Bazley's bounds for two particles in a two-dimensional trap, with inverse-quartic repulsion

Two particles in ℝ² have H = ½(p₁² + p₂² + r₁² + r₂²) + V in oscillator units, with V = 20/r⁴ at distance r. E is the lowest level with relative angular momentum 1 (as for polarized fermions) and an unexcited centre of mass.

Bounds are rounded outwards (lower ones down, upper ones up). Gaps come from the printed numbers.

Write the state as f(r) times the free r exp(−r²/4). On f, H = 3 + K + V, and means ⟨…⟩ have the weight r³ exp(−r²/2). Here Krᵏ = k rᵏ − k(k + 2) rᵏ⁻², so Kr² = −8 + 2r². ⟨Krᵏ⟩ = 0 gives ⟨r²⟩ = 4, ⟨r⁴⟩ = 24, ⟨r⁶⟩ = 192 and ⟨r⁸⟩ = 1920.

K has eigenfunctions f₀ = 1 and f₁ = 1 − (1/4)r², at 0 and 2, and ⟨f₁²⟩ = ⟨1 − (1/2)r² + (1/16)r⁴⟩ = 1 − 2 + 3/2 = 1/2. If P projects on the first n, Schwarz's inequality gives Bazley's V ≥ P(PV⁻¹P)⁻¹P. K plus this smaller operator is an n × n matrix with all other levels untouched, so its levels are lower bounds. V⁻¹ = r⁴/20 needs
⟨f₀|r⁴|f₀⟩ = ⟨r⁴⟩ = 24
⟨f₀|r⁴|f₁⟩ = ⟨r⁴ − (1/4)r⁶⟩ = 24 − 48 = −24
⟨f₁|r⁴|f₁⟩ = ⟨r⁴ − (1/2)r⁶ + (1/16)r⁸⟩ = 24 − 96 + 120 = 48.
Normalized, V⁻¹ ≈ [[1.200, −1.697], [−1.697, 4.800]], which is inverted before rounding.
n = 1 gives the level 20/24 ≈ 0.833 < 2, so E − 3 ≥ 0.833.
For n = 2, inverting and adding K gives [[1.6667, 0.5893], [0.5893, 2.4167]], with lowest eigenvalue 2.0417 − √(0.375² + 0.5893²) ≈ 1.343 < 4, so E − 3 ≥ 1.343.

Against the weight's r³, ⟨r⁻⁴⟩ diverges, so first-order theory gives no upper bound. Here are the bounds on E − 3, with gaps relative to V's shift of this level, about 1.42.
n | lower | below the final upper bound
1 | 0.833 | 41%
2 | 1.343 | 5.5%
4 | 1.4143 | 0.49%
8 | 1.4162 | 0.36%
16 | 1.42061 | 0.046%
32 | 1.4212500 | 0.00057%
The last step divides the gap by 0.046/0.00057 ≈ 81. Inner projections and Rayleigh–Ritz on 24 powers of r, odd ones included and the trial ones starting at r (0.24 s), give 1.421258038 ≤ E − 3 ≤ 1.421258096. Altogether 4.421258038 ≤ E ≤ 4.421258096.